Young-diagram inequalities for an SU(4) strip with four sites, one triangle and one pentagon per cell

For each n ∈ ℤ, the sites aₙ, bₙ, cₙ and dₙ have four states (colours), P swaps two sites, and

H = Σₙ [P(aₙ, bₙ) + P(aₙ, cₙ) + P(bₙ, cₙ) + P(aₙ, dₙ) + P(dₙ, bₙ₊₁) + P(bₙ, aₙ₊₁)].

Bound the ground-state energy per cell, e, in exact rationals.

Bounds and percentage ranges are rounded outwards (lower ends down, upper ends up). The gap and percentages come from the printed bounds.

Averaged over n, let x = ⟨P(aₙ, bₙ)⟩, y = ⟨P(aₙ, cₙ) + P(bₙ, cₙ)⟩/2, z = ⟨P(aₙ, dₙ) + P(dₙ, bₙ₊₁)⟩/2 and u = ⟨P(bₙ, aₙ₊₁)⟩, so that e = x + 2y + 2z + u. A block here is two groups of sites, with one coupling inside each and one between them. The sum P(A) of all swaps in a group equals Σ(column − row) over the boxes of its Young diagram, which has at most four rows and is written by row lengths. The swaps across are P(A; B) = P(A ∪ B) − P(A) − P(B), and α⊗β → γ gives the diagrams of A, B and A ∪ B. A block's lowest level, averaged over its images under the lattice's symmetries, is a linear inequality on the means, and a linear program combines these.

Single bonds give x ≥ −1, y ≥ −1, z ≥ −1 and u ≥ −1, so e ≥ −1 − 2 − 2 − 1 = −6. Such blocks of three or four gain nothing in x, y, z and u alone.

Blocks of five sites:
- P(d₁, a₂, c₂, a₃; b₂) is least for [211]⊗[1] → [2111], at −5 + 2 = −3, so x + y + z + u ≥ −3 (the last optimum had −4).
Then e = (x + y + z + u) + y + z ≥ −3 − 1 − 1 = −5. An optimal point is x = −1, y = −1, z = −1, u = 0. Such blocks of six gain nothing in x, y, z and u alone.

Bring in the uncoupled p = ⟨P(cₙ, dₙ) + P(dₙ, cₙ₊₁)⟩/2, which must cancel in the end:
- 2P(c₁, d₁; a₁) − P(c₁, d₁) is least for [11]⊗[1] → [111], at 2(−3 + 1) − (−1) = −3, tied with [2]⊗[1] → [21], so 2y + 2z − p ≥ −3.
- P(d₁, a₂, b₂, d₂; c₂) is least for [211]⊗[1] → [2111], at −5 + 2 = −3, so y + p ≥ −3/2.
- P(a₁, c₁, b₂, c₂; d₁) is least for [211]⊗[1] → [2111], at −5 + 2 = −3, so z + p ≥ −3/2.
Then e = (x + y + z + u) + (2/5)(2y + 2z − p) + (1/5)(y + p) + (1/5)(z + p) ≥ −3 − 6/5 − 3/10 − 3/10 = −24/5 = −4.8. An optimal point is x = −3/5, y = −9/10, z = −9/10, u = −3/5, p = −3/5.

Bring in the uncoupled q = ⟨P(bₙ, dₙ) + P(dₙ, aₙ₊₁)⟩/2 and r = ⟨P(bₙ, cₙ₊₁) + P(cₙ, aₙ₊₁)⟩/2, which must cancel in the end:
- P(b₁, c₁, b₂, c₂; d₁, a₂) is least for [211]⊗[2] → [2211], at −5 + 2 − 1 = −4, tied with [22]⊗[11] → [2211], [22]⊗[2] → [222] and [31]⊗[11] → [3111], so x + y + z + u + 2p + q + r ≥ −4.
- 2P(d₁, a₂; b₂) − P(d₁, a₂) is least for [11]⊗[1] → [111], at 2(−3 + 1) − (−1) = −3, tied with [2]⊗[1] → [21], so 2x + 2z − q ≥ −3.
- 2P(c₁, a₂; b₁) − P(c₁, a₂) is least for [11]⊗[1] → [111], at 2(−3 + 1) − (−1) = −3, tied with [2]⊗[1] → [21], so 2y + 2u − r ≥ −3.
Then e = (1/4)(x + y + z + u) + (1/4)(x + y + z + u + 2p + q + r) + (1/4)(2x + 2z − q) + (1/2)(2y + 2z − p) + (1/4)(2y + 2u − r) ≥ −3/4 − 1 − 3/4 − 3/2 − 3/4 = −19/4 = −4.75. An optimal point is x = −1/2, y = −3/4, z = −1, u = −3/4, p = −1/2, q = 0, r = 0.

All two-group blocks of up to six among seven consecutive sites (ordered a₁, b₁, c₁, d₁, a₂, …), with 16 unknowns, give e ≥ −4.6831 from 14 inequalities, a separate certificate that is not printed. The uncoupled p, q and r were picked with hindsight, by trying subsets of the means in this program's certificate.

From above, take products of antisymmetrized blocks. A swap is −1 inside one, and between blocks its mean is the chance of equal colours. Periods of 1, 2 and 3 cells were searched.
- Single sites, repeated every cell: give colour 1 to a₁, colour 2 to b₁ and colour 3 to c₁, d₁. Then x = 0, y = 0, z = 0 and u = 0, so e ≤ 0.
- Pairs, repeated every cell: antisymmetrize a₁c₁ in colours {1, 2} and d₁b₂ in colours {3, 4}. Then x = 0, y = (0 − 1)/2 = −1/2, z = (−1 + 0)/2 = −1/2 and u = 0, so e ≤ −2.
- Up to four sites, repeated every cell: antisymmetrize a₁b₁c₁d₁ in a singlet. Then x = −1, y = −1, z = (1/4 − 1)/2 = −3/8 and u = 1/4, so e ≤ −7/2 = −3.5.

Numerically, weighted clusters of 8 sites certify e ≥ −4.419 (0.4 s for the best cluster tried), and a matrix-product state of bond dimension 32 certifies e ≤ −3.974 (9 s). The gap between the rational bounds −4.6831 (from all two-group blocks) and −7/2 is 1.183, about 22% of the best upper bound's depth below the infinite-temperature energy of 1.5. By the numerical bounds, the rational lower bound's own error is 22 to 60% of that gap.

The matrix-product state has x = −0.781, y = −0.938, z = −0.615, u = −0.087, p = −0.387, q = −0.117 and r = 0.225 (uncertified).

With coupling J on the u bonds, e = x + 2y + 2z + Ju. Keep to coupled pairs. Other blocks then matter too:
- 2P(a₁, b₁; c₁) − P(a₁, b₁) is least for [11]⊗[1] → [111], at 2(−3 + 1) − (−1) = −3, tied with [2]⊗[1] → [21], so −x + 4y ≥ −3.

J | optimal x, y, z, u | e ≥
0 to 6/5 | −1, −1, −1, 0 | −5
6/5 to 4 | −1/5, −4/5, −1, −1 | −19/5 − J